Weighted cluster bounds for the Hubbard model on the square-octagon lattice at n = 1

Spin-½ electrons move on an infinite two-dimensional lattice with sites A, B, C and D in each cell. Each cell's bonds, with the far end's cell offset in brackets, are of two types:
  α (in squares): A–B, A–D, B–C, C–D, with t = 1
  β (between squares): A–C(1,0), B–D(0,1), with t = 0.5
Each site has three bonds.

  H = −Σ_bonds t T_ij + Σ_sites (U/2) q_i²,

with T_ij = Σ_σ (c†_iσ c_jσ + h.c.) and q_i = n_i − 1. Here U = 12. There is n = 1 electron per site, and e is the ground-state energy per site. How well do clusters of 2 to 8 sites, and stars, bound e from below?

Bounds are rounded outwards (lower ones down, upper ones up), and levels are rounded down unless marked “about”. Gaps and percentages come from the printed numbers.

Single bonds. Sharing each site's terms equally among its bonds writes H as a sum of two-site operators h.
  α, 4 per cell: h = −T_12 + 2(q_1² + q_2²). Its covalent and even ionic singlets form [[0, −2], [−2, 4]]. With N = 0 to 4 electrons the lowest levels are 4, 1, 2 − 2√2 ≥ −0.8285, 1 and 4.
  β, 2 per cell: h = −0.5 T_12 + 2(q_1² + q_2²). Its covalent and even ionic singlets form [[0, −1], [−1, 4]]. The levels are 4, 1.5, 2 − √5 ≥ −0.2361, 1.5 and 4.
The minima add, so e ≥ [4 × (−0.8285) + 2 × (−0.2361)]/4 ≥ −0.9466.

Stars. Give each site its own terms and half of each of its bonds. Its neighbours then enter through a single orbital 2, with hopping ½√(Σt²).
  Σt² = 2 × 1² + 0.5², so h = −0.75 T_12 + 6 q_1², with lowest levels 6, 3 − 0.75√17 ≥ −0.0924, 3 − 1.5√5 ≥ −0.3542, 3 − 0.75√17 ≥ −0.0924 and 6 for N = 0 to 4.
So e ≥ 4 × (−0.3542)/4 = −0.3542.

Upper bounds come from trial states. Uncorrelated sites, filled at random so as to minimize just the on-site terms, have energy 0. A Hartree–Fock state in a doubled cell (local spins up to 0.48, hardly any net spin) gives e ≤ −0.18462. Separate strips holding 11/12 of the bonds, in matrix-product states of bond dimension 120, give e ≤ −0.24334. A gap is the distance from a lower bound to −0.24334, relative to the energy 0.24334 gained over the uncorrelated sites.

Anderson's clusters. Averaging a ground state over the lattice's symmetries keeps its energy and gives equivalent terms equal means. All sites are equivalent. So if a cluster operator h has the same total coefficient, for each type of term, as one cell of H, then 4e = ⟨h⟩, which is at least the lowest level λ of h over all sectors of particle number and Sᶻ. Particle–hole symmetry makes a chemical potential unnecessary. A cluster's means refer to the lowest state of h, or to a mixture if there are several. The table gives the lower bound on e when each total is shared equally, and when the shares are optimized. Sites are named by position, so B10 is site B of cell (1,0).
row | sites | shape | bonds | largest sector | equal weights | optimized | gap | seconds
(a) | A00 B00 D01 | path | 1α 1β | 9 | −0.84456 | −0.62512 | 157% | <0.1
(b) | A00 B00 C00 D01 | star | 2α 1β | 36 | −0.48315 | −0.30737 | 26% | <0.1
(c) | A00 B00 C00 D00 D01 | 4-ring, one dangling site | 4α 1β | 100 | −0.33434 | −0.26730 | 9.8% | 0.2
(d) | A00 B00 C00 D00 A01 D01 | 4-ring, two dangling sites | 5α 1β | 400 | −0.34791 | −0.26730 | 9.8% | 0.5
(e) | A00 B00 C00 D00 D01 C10 | 4-ring, two dangling sites | 4α 2β | 400 | −0.35283 | −0.25719 | 5.7% | 0.3
(f) | A00 B00 C00 D00 A01 C01 D01 | 4-ring, three dangling sites | 6α 1β | 1225 | −0.33788 | −0.26431 | 8.6% | 1
(g) | A01 B10 A11 B11 C11 D11 D12 | 4-ring, three dangling sites | 4α 3β | 1225 | −0.38612 | −0.25161 | 3.4% | 1
(h) | A00 B00 C00 D00 A01 B01 C01 D01 | two 4-rings | 8α 1β | 4900 | −0.32993 | −0.25927 | 6.5% | 4
(i) | A01 B10 A11 B11 C11 D11 D12 C21 | 4-ring, four dangling sites | 4α 4β | 4900 | −0.42079 | −0.24940 | 2.5% | 4
With equal weights (d), (e), (f), (g) and (i) each lose to some smaller cluster. Optimized, (b) with 4 sites beats every equal-weight row. At equal size, optimized (i) beats (h) despite having fewer bonds.

Number the sites as listed, from 1. Row (a) has bonds α 12, β 23. Its optimized weights round to
  h = −4 T_12 − T_23 + 6.15 q_1² + 17.85 q_2².
With 0, 1, 2, … electrons the lowest levels are about 24.00, 4.87, −2.497, −2.501, −2.497, 4.87, 24.00. The proved minimum gives e ≥ −2.50078/4 ≥ −0.62520. A separate certificate, not shown, has less rounded coefficients, and its own minimum over all particle numbers gives −0.62512.

Row (c) has bonds α 12 14 23 34, β 25. Its optimized weights round to
  h = −3.18(T_12 + T_23)/2 − 0.82(T_14 + T_34)/2 − T_25 + 6.42(q_1² + q_3²)/2 + 16.68 q_2² + 0.94 q_4² − 0.04 q_5².
The levels are about 24.00, 6.90, 2.85, −0.06, −1.071, −1.069, −1.071, −0.06, 2.85, 6.90, 24.00. The proved minimum gives e ≥ −1.07133/4 ≥ −0.26784. A separate certificate with less rounded coefficients gives −0.26730.

Row (e) has bonds α 12 14 23 34, β 16 25. Its optimized weights round to
  h = −1.68 T_12 − 1.99(T_14 + T_23)/2 − 0.33 T_34 − (T_16 + T_25)/2 + 20.79(q_1² + q_2²)/2 + 3.16(q_3² + q_4²)/2 + 0.05(q_5² + q_6²)/2.
The levels are about 24.00, 11.81, 2.40, 0.56, −0.95, −0.992, −1.029, −0.992, −0.95, 0.56, 2.40, 11.81, 24.00. The proved minimum gives e ≥ −1.02877/4 ≥ −0.25720. A separate certificate with less rounded coefficients gives −0.25719.

Row (i) has bonds α 34 36 45 56, β 15 26 38 47. In its certificate, h is the sum over rows of the coefficient times the average of the operators.
operators | equal share | mean at equal shares (uncertified) | optimized coefficient, rounded
q_i², total 24:
  q_1², q_2², q_7², q_8² | 1/2 | 0.002 | 0.07
  q_3², q_4², q_5², q_6² | 1/2 | 0.10 | 23.93
The terms that leave no choice add −4(T_34 + T_36 + T_45 + T_56)/4 − (T_15 + T_26 + T_38 + T_47)/4.
The levels are about 24.00, 16.01, 8.91, 3.88, −0.91, −0.94, −0.961, −0.978, −0.998, −0.978, −0.961, −0.94, −0.91, 3.88, 8.91, 16.01, 24.00. The proved minimum gives e ≥ −0.99759/4 ≥ −0.24940. Equal weights let ⟨q_3²⟩ exceed ⟨q_1²⟩ by 0.09, and the optimum brings both to about 0.04.

Reweighting (i) gains 0.17139, or 97% of its gap at equal weights.

The gap 0.00606 of (i) splits among the terms of H by the difference of their uncertified means:
term | coefficient per site | mean in the bound | in the best trial state | part of the gap
T_ij on α bonds | −1 | 0.44058 | 0.44154 | −0.00096
T_ij on β bonds | −0.25 | 0.13915 | 0.07388 | 0.01632
q_i² | 6 | 0.03766 | 0.03611 | −0.00930

Result: −0.24940 ≤ e ≤ −0.24334, a gap of 2.5%. The lower bound comes from row (i), as worked above. The best mean-field energy found, −0.18462, is too high by 0.05872 to 0.06478.